Gap of an XYZ ferromagnet at its factorizing field on the star lattice 3.12.12

Spins ½ sit on the star lattice 3.12.12 (each site has 2 triangle bonds and 1 linking bond). H sums a term h over the bonds: P + (2/3)Q on triangle bonds and 2P + 2Q on linking bonds, where P projects on 3|↑↑⟩ − 4|↓↓⟩ and Q on the singlet. Bound the least nonzero level Δ in the limit of large tori.

All bounds are rounded outwards (lower ones down, upper ones up). The percentage width comes from the printed bounds.

In Pauli matrices, h = 5/12 − (61/150)XX′ + (11/150)YY′ + (1/12)ZZ′ − (7/100)(Z + Z′) on triangle bonds and h = 1 − (49/50)XX′ − (1/50)YY′ − (7/50)(Z + Z′) on linking bonds. The two uniform products of |↑⟩ ± (√3/2)|↓⟩ have zero energy, and overlap by 1/7 per site.

Upper bounds. Call one ground state's spin 0 and the orthogonal spin 1. Then h on triangle bonds gives 01 the energy 61/75 and 11 the energy 1/25, with amplitude 11/75 for 01 ↔ 10 and −2√3/25 for 01 ↔ 11; h on linking bonds gives 01 the energy 49/25 and 11 the energy 2/25, with amplitude −1/25 for 01 ↔ 10 and −4√3/25 for 01 ↔ 11. Waves of a few flips become orthogonal to both ground states on large tori. One flip spread evenly over all sites costs 2 × 24/25 + 1 × 48/25 = 96/25. The normalized uniform waves of one flip, two on triangle bonds and two on linking bonds have the matrix [[96/25,−4√3/25,−4√6/25], [−4√3/25,147/25,0], [−4√6/25,0,10/3]], whose lowest level gives Δ ≤ 3.12. The best one-flip Bloch wave found gives Δ ≤ 3.41. Bloch waves of all configurations within 1, 2 moves of one flip (15, 41 per cell, 0.05 s) give 2.97, 2.95, and 43.0% of the best one's weight is on single flips. Allowing up to 5 moves gains nothing in the first 3 digits.

Lower bounds come from H² ≥ γH. In H², products of disjoint bonds are ≥ 0, and adjacent ones obey {h,h′} ≥ −c(h + h′), with c set by the worse parity sector of three spins:
linking then triangle, on ↑↑↑, ↓↓↑, ↓↑↓, ↑↓↓: h + h′ = [[81,−72,0,−36], [−72,121,−25,0], [0,−25,100,−75], [−36,0,−75,123]]/75, {h,h′} = [[972,−1248,1500,−1548], [−1248,1600,−1425,1489], [1500,−1425,1250,−1825], [−1548,1489,−1825,2400]]/1875, c = 0.2012 ≤ 0.202
triangle then triangle, on ↓↑↑, ↑↓↑, ↑↑↓, ↓↓↓: h + h′ = [[52,−25,0,−36], [−25,50,−25,0], [0,−25,52,−36], [−36,0,−36,96]]/75, {h,h′} = [[1350,−1300,1921,−2628], [−1300,1250,−1300,1800], [1921,−1300,1350,−2628], [−2628,1800,−2628,4608]]/5625, c = 0.1464 ≤ 0.147
Also (2/3)h ≤ h² ≤ h on triangle bonds and h² = 2h on linking bonds. So the weakest bonds, the triangle ones, are left with γ = 2/3 − 2 × 0.147 − 2 × 0.202 ≈ −0.031, which proves nothing.

Knabe's argument squares the star of bonds at each site, which counts each adjacent pair once and each h² twice. The star of 3 has gap ≥ 0.776. Then the weakest bonds, the linking ones, are left with γ = 0.776 + 0.776 − 2 ≈ −0.45, which proves nothing.
The triangles of bonds have gap 34/25. Square each instead, correct the count of h², and pay c for the adjacent pairs left over. Then the weakest bonds, the triangle ones, are left with γ = 1 × 1.36 − 2 × 0.202, and Δ ≥ 0.956.

A semidefinite program instead splits H² − γH, sharing out its nearby products and each P and Q among clusters so that every cluster's operator is ≥ 0:
clusters added | shapes so far | unknown weights | Δ ≥ | seconds
three connected sites | 2 | 6 | 1.09 | 0.02
a site with its neighbours and all their mutual bonds | 3 | 16 | 1.33 | 0.04
all connected sets of 4 | 5 | 28 | 1.34 | 0.06
all connected sets of 5 | 8 | 69 | 1.37 | 0.1
Without the products of disjoint bonds, the last row would give 1.32.

So 1.37 ≤ Δ ≤ 2.95, a width of 54% of the upper bound.